The order of the levels of an attractive power law

In the continuum in three dimensions, H = −∇² + V(r) (ħ = 1, mass ½), with V(r) = −1/r^(3/2). A level's label starts with its number of radial nodes plus ℓ + 1. In what order do the lowest levels come, and how short a proof does each step have?

Bounds are rounded outwards (lower ones down, upper ones up), and each staircase's heights away from the curve that it bounds, sometimes with an extra margin. Gaps between levels come from the printed numbers.

At a fixed energy ε, w = √r times the radial function obeys w″ = Qw in the variable ln r, with Q = (ℓ + ½)² + r²(V − ε). By Sturm's theorem its zeros count the sector's levels below ε, and raising Q can only remove zeros. So a staircase above Q can prove that one level is below ε, and a staircase below Q that the next is above. The table lists consecutive levels from a validated integration, with the running number of states, not counting spin. It then gives the gap to the next level, between the middles of their intervals and relative to the lower one's binding energy, a separating ε, and the fewest steps found for the two staircases, with at most 60 each and round radii.

level | E between | states | gap | ε | steps
1s | −0.2987 and −0.2986 | 1 | 96% | −0.05 | 5 + 4
2s | −0.01116 and −0.01115 | 2 | 76% | −0.005 | 10 + 3
2p | −0.002654 and −0.002653 | 5 | 47% | −0.002 | 12 + 21
3s | −0.001401 and −0.001400 | 6 | 69% | −0.0007 | 13 + 8
3p | −0.0004350 and −0.0004349 | 9 | 30% | −0.00037 | 29 + 42
4s | −0.0003031 and −0.0003030 | 10 | 35% | −0.00023 | 32 + 9
3d | −0.0001971 and −0.0001970 | 15 | 42% | −0.00016 | 11 + 14
4p | −0.0001136 and −0.0001135 | 18 | 21% | – | none found
5s | −0.00008987 and −0.00008986 | 19 | – | – | –

Two of these pairs of staircases are written out below. On a step of height ±k², let a be k times its length in ln r. Then y = w′/w becomes k(y + k tanh a)/(k + y tanh a) for +k², and k(y − k tan a)/(k + y tan a) for −k². A finite first step starts w at y = k, and the last step adds a zero if it's entered with y < −k. A wall is an infinitely high step, which starts w at zero or ends the count. Each row gives the radius where a step ends, its height (proved in interval arithmetic), a, the new y and the zeros so far. The proof itself uses unrounded a and y.

For 3s < −0.0007, Q = 0.25 − √r + 0.0007r², and a staircase above Q must give at least three zeros:
r | height | a | y | zeros
0.053 | 0.26 | – | 0.5099 | 0
0.195 | 0.02 | 0.1842 | 0.3233 | 0
0.4 | −0.19 | 0.3132 | 0.1469 | 0
0.76 | −0.38 | 0.3957 | −0.1006 | 0
1.35 | −0.62 | 0.4524 | −0.5153 | 0
6.3 | −0.91 | 1.469 | 2.295 | 1
11 | −2.23 | 0.8323 | 0.2435 | 1
32 | −2.98 | 1.843 | 12.96 | 2
70 | −4.68 | 1.693 | −0.6409 | 2
94 | −3.25 | 0.5315 | −2.150 | 2
125 | 0.01 | 0.02850 | −5.543 | 2
215 | 17.95 | 2.298 | 4.930 | 3
∞ | wall | – | – | 3

For 3p > −0.0007, Q = 2.25 − √r + 0.0007r², and a staircase below Q must give at most one zero:
r | height | a | y | zeros
3.6 | 0.36 | – | 0.6000 | 0
7.1 | −0.38 | 0.4187 | 0.2273 | 0
11.5 | −1.05 | 0.4942 | −0.2901 | 0
18 | −1.77 | 0.5961 | −1.400 | 0
96 | −3.08 | 2.938 | −0.8903 | 1
135 | −1.1 | 0.3576 | −1.878 | 1
240 | 3.38 | 1.058 | −2.191 | 1
∞ | 27.07 | – | k ≈ 5.203 | 1

For 3d < −0.00016, Q = 6.25 − √r + 0.00016r², and a staircase above Q must give at least one zero:
r | height | a | y | zeros
23 | 6.26 | – | 2.502 | 0
41 | 1.54 | 0.7174 | 1.457 | 0
58 | 0.12 | 0.1202 | 0.9972 | 0
75 | −0.82 | 0.2328 | 0.6205 | 0
96 | −1.51 | 0.3033 | 0.2037 | 0
175 | −2.07 | 0.8639 | −1.270 | 0
210 | −1.18 | 0.1981 | −1.944 | 0
255 | 0.69 | 0.1613 | −2.895 | 0
320 | 4.75 | 0.4949 | −4.845 | 0
460 | 18.66 | 1.568 | 31.57 | 1
∞ | wall | – | – | 1

For 4p > −0.00016, Q = 2.25 − √r + 0.00016r², and a staircase below Q must give at most two zeros:
r | height | a | y | zeros
3.1 | 0.49 | – | 0.7000 | 0
5.4 | −0.07 | 0.1468 | 0.4750 | 0
8 | −0.57 | 0.2967 | 0.2048 | 0
11 | −1.05 | 0.3263 | −0.1330 | 0
15.5 | −1.65 | 0.4405 | −0.7765 | 0
23.5 | −2.51 | 0.6593 | −3.232 | 0
58 | −4.83 | 1.986 | 0.4055 | 1
77 | −5.58 | 0.6694 | −1.289 | 1
220 | −6.46 | 2.668 | 0.01044 | 2
270 | −4.84 | 0.4505 | −1.051 | 2
320 | −2.52 | 0.2697 | −1.824 | 2
400 | 0.74 | 0.1920 | −2.778 | 2
1050 | 7.84 | 2.702 | −0.1976 | 2
∞ | 146.24 | – | k ≈ 12.09 | 2